Gap of an XYZ ferromagnet at its factorizing field on the rectangular lattice

Spins ½ sit on the rectangular lattice (each site has 2 horizontal bonds and 2 vertical bonds). H sums a term h over the bonds: P + (1/2)Q on horizontal bonds and P + Q on vertical bonds, where P projects on |↑↑⟩ − 2|↓↓⟩ and Q on the singlet. Bound the least nonzero level Δ in the limit of large tori.

All bounds are rounded outwards (lower ones down, upper ones up). The percentage width comes from the printed bounds.

In Pauli matrices, h = 3/8 − (13/40)XX′ + (3/40)YY′ + (1/8)ZZ′ − (3/20)(Z + Z′) on horizontal bonds and h = 1/2 − (9/20)XX′ − (1/20)YY′ − (3/20)(Z + Z′) on vertical bonds. The two uniform products of |↑⟩ ± (√2/2)|↓⟩ have zero energy, and overlap by 1/3 per site.

Upper bounds. Call one ground state's spin 0 and the orthogonal spin 1. Then h on horizontal bonds gives 01 the energy 13/20 and 11 the energy 1/5, with amplitude 3/20 for 01 ↔ 10 and −√2/5 for 01 ↔ 11; h on vertical bonds gives 01 the energy 9/10 and 11 the energy 1/5, with amplitude −1/10 for 01 ↔ 10 and −√2/5 for 01 ↔ 11. Waves of a few flips become orthogonal to both ground states on large tori. One flip spread evenly over all sites costs 2 × 4/5 + 2 × 4/5 = 16/5. The normalized uniform waves of one flip, two on horizontal bonds and two on vertical bonds have the matrix [[16/5,−2√2/5,−2√2/5], [−2√2/5,51/10,0], [−2√2/5,0,23/5]], whose lowest level gives Δ ≤ 2.88. The best one-flip Bloch wave found gives Δ ≤ 2.61. Bloch waves of all configurations within 1, 2 moves of one flip (3, 13 per cell, 0.04 s) give 2.46, 2.44, and 92.0% of the best one's weight is on single flips. Allowing up to 5 moves gains nothing in the first 3 digits.

Lower bounds come from H² ≥ γH. In H², products of disjoint bonds are ≥ 0, and adjacent ones obey {h,h′} ≥ −c(h + h′), with c set by the worse parity sector of three spins:
horizontal then horizontal, on ↓↑↑, ↑↓↑, ↑↑↓, ↓↓↓: h + h′ = [[9,−5,0,−8], [−5,10,−5,0], [0,−5,9,−8], [−8,0,−8,32]]/20, {h,h′} = [[40,−45,89,−168], [−45,50,−45,80], [89,−45,40,−168], [−168,80,−168,512]]/400, c = 49/180
horizontal then vertical, on ↑↑↑, ↓↓↑, ↓↑↓, ↑↓↓: h + h′ = [[8,−8,0,−8], [−8,26,−10,0], [0,−10,15,−5], [−8,0,−5,21]]/20, {h,h′} = [[16,−56,60,−36], [−56,160,−105,57], [60,−105,50,−65], [−36,57,−65,80]]/200, c = 0.2919 ≤ 0.292
vertical then vertical, on ↑↑↑, ↓↓↑, ↓↑↓, ↑↓↓: h + h′ = [[4,−4,0,−4], [−4,13,−5,0], [0,−5,10,−5], [−4,0,−5,13]]/10, {h,h′} = [[8,−28,40,−28], [−28,80,−65,41], [40,−65,50,−65], [−28,41,−65,80]]/100, c = 3/10
Also (1/2)h ≤ h² ≤ h on horizontal bonds and h² = h on vertical bonds. So the weakest bonds, the horizontal ones, are left with γ = 1/2 − 4 × 0.292 − 2 × 49/180 ≈ −1.2, which proves nothing.

Knabe's argument squares the star of bonds at each site, which counts each adjacent pair once and each h² twice. The star of 4 has gap ≥ 0.581 (a root of 8000x³ − 37200x² + 46540x − 16059). Then each bond is left with γ = 0.581 + 0.581 − 1, and Δ ≥ 0.162.
The squares of bonds have gap 9/10. Square each instead, correct the count of h², and pay c for the adjacent pairs left over. Then the weakest bonds, the vertical ones, are left with γ = 2 × 0.9 − 1 − 2 × 0.3, and Δ ≥ 1/5.

A semidefinite program instead splits H² − γH, sharing out its nearby products and each P and Q among clusters so that every cluster's operator is ≥ 0:
clusters added | shapes so far | unknown weights | Δ ≥ | seconds
three connected sites | 3 | 8 | fails (≈ −0.82) | 0.01
a site with its neighbours and all their mutual bonds | 4 | 15 | 0.378 | 0.03
loops of 4 sites | 5 | 22 | 0.915 | 0.04
all connected sets of 4 | 13 | 76 | 0.915 | 0.09
all connected sets of 5 | 33 | 324 | 1.15 | 0.4
two loops with a common bond, up to 7 sites | 35 | 352 | 1.60 | 0.5
Without the products of disjoint bonds, the last row would give 0.380.

So 1.60 ≤ Δ ≤ 2.44, a width of 34% of the upper bound.